A parabolic quantum dot with Dresselhaus coupling in a magnetic field

An electron in the continuum plane has H = ½π² + 4.5r² + (1/3)(σ_xπ_x − σ_yπ_y), with π = p + 1.25(−y, x) for a field B = 2.5, Pauli matrices σ and ħ = m = e = 1. Enclose E, the lowest level with J = L_z − σ_z/2 = −1/2.

Bounds, including intermediate ones, are rounded outwards (lower ones down, upper ones up). Relative gaps and percentages come from the printed numbers.

The Fock–Darwin frequencies are Ω = √(9 + 1.5625) = 3.25 and Ω ± B/2 = 4.5 and 2. With n₊ and n₋ circular quanta, L_z = n₊ − n₋ and the energy is 3.25 + 4.5n₊ + 2n₋. The coupling raises n₊ while turning ↓ to ↑, with the squared element (1/3·4.5)²(n₊ + 1)/3.25 = (9/13)(n₊ + 1), and raises n₋ while turning ↑ to ↓, with (16/117)(n₋ + 1). The sector is a chain with energies aᵢ and bonds bᵢ from i to i + 1:
i | n₊, n₋, spin | aᵢ | bᵢ²
0 | 0, 0, ↑ | 3.25 | 16/117
1 | 0, 1, ↓ | 5.25 | 9/13
2 | 1, 1, ↑ | 9.75 | 32/117
3 | 1, 2, ↓ | 11.75 | 18/13
4 | 2, 2, ↑ | 16.25 | 16/39
5 | 2, 3, ↓ | 18.25 | 27/13

Read as a gauge field, the coupling costs 1/9, and the diamagnetic inequality gives H ≥ 3 − 1/9 = 26/9. Completing a square on each mode instead leaves 3.25 − 2/13 for ↓ and 3.25 − 8/117 for ↑, so H ≥ 161/52.

Cutting the chain gives upper bounds. For lower bounds, Cauchy–Schwarz trades each bond b of the tail for shifts −w and −b²/w of its two sites. If the tail then stays above ε, there are at most as many levels below ε as negative pivots dᵢ = aᵢ − ε − bᵢ²/dᵢ₊₁.

Keep 3 sites, with w alternating between 0.033 and 0.11 from b₂ on. Site 3 becomes 11.75 − 0.11 − (32/117)/0.033 ≥ 3.351991, and site 4 becomes 16.25 − 0.033 − (18/13)/0.11 ≥ 3.629587. Every two sites these rise by 2.4 and 0.21. At ε = 3.180360:
  d₂ = 6.56964 − 0.033 ≈ 6.53664
  d₁ = 2.06964 − (9/13)/6.53664 ≈ 1.9637281
  d₀ = 0.06964 − (16/117)/1.9637281 ≈ 0.00000096
With no negative pivots, E ≥ 3.180360. The plain cut at ε = 3.180380 has
  d₂ = 6.56962
  d₁ = 2.06962 − (9/13)/6.56962 ≈ 1.9642398
  d₀ = 0.06962 − (16/117)/1.9642398 ≈ −0.00000090
With one negative pivot, E ≤ 3.180380.

Keep 4 sites, with w alternating between 0.11 and 0.028 from b₃ on. Site 4 becomes 16.25 − 0.028 − (18/13)/0.11 ≥ 3.63458741, and site 5 becomes 18.25 − 0.11 − (16/39)/0.028 ≥ 3.48798534. Every two sites these rise by 0.21 and 1.6. At ε = 3.18036130:
  d₃ = 8.5696387 − 0.11 ≈ 8.45964
  d₂ = 6.5696387 − (32/117)/8.45964 ≈ 6.5373082
  d₁ = 2.0696387 − (9/13)/6.5373082 ≈ 1.963737667
  d₀ = 0.0696387 − (16/117)/1.963737667 ≈ 0.00000000077
With no negative pivots, E ≥ 3.18036130. The plain cut at ε = 3.18036154 has
  d₃ = 8.56963846
  d₂ = 6.56963846 − (32/117)/8.569638 ≈ 6.53772296
  d₁ = 2.06963846 − (9/13)/6.53772296 ≈ 1.963744145
  d₀ = 0.06963846 − (16/117)/1.963744145 ≈ −0.0000000095
With one negative pivot, E ≤ 3.18036154.

In exact arithmetic, with gaps relative to the oscillator energy 3.25:
sites | first w | lower | upper | relative gap | seconds
1 | 0.07 | 3.179 | 3.251 | 0.022 | 0.04
2 | 0.11 | 3.1802 | 3.1839 | 0.0011 | 0.04
3 | 0.033 | 3.180360 | 3.180380 | 6.2e-6 | 0.04
4 | 0.11 | 3.18036130 | 3.18036154 | 7.4e-8 | 0.04

The eigenstate's weights on sites 0 to 3 are about 0.9652, 0.0342, 5.5e-4 and 2.1e-6 (uncertified). They give ⟨σ_z⟩ ≈ 0.932. Second-order perturbation theory from site 0 gives 3.25 − (16/117)/2 ≈ 3.18162, which is above the best upper bound by 0.039% of 3.25.

The lowest level at six values of J:
J | without the coupling | lower | upper
3/2 | 7.75 | 7.45969 | 7.45970
1/2 | 3.25 | 3.10042 | 3.10043
−1/2 | 3.25 | 3.18036 | 3.18037
−3/2 | 5.25 | 5.11524 | 5.11525
−5/2 | 7.25 | 7.05386 | 7.05387
−7/2 | 9.25 | 8.99565 | 8.99566
Of these, J = 1/2 is the lowest. Any other J has n₊ ≥ 2 or n₋ ≥ 4, so its quanta carry at least 8. Completing squares with a share 0.15 of that energy absorbs the coupling, and leaves at least 3.25 + 0.85·8 + min(−(2/13)/0.15, −(8/117)/0.15) ≥ 9.024, so J = 1/2 is the ground state.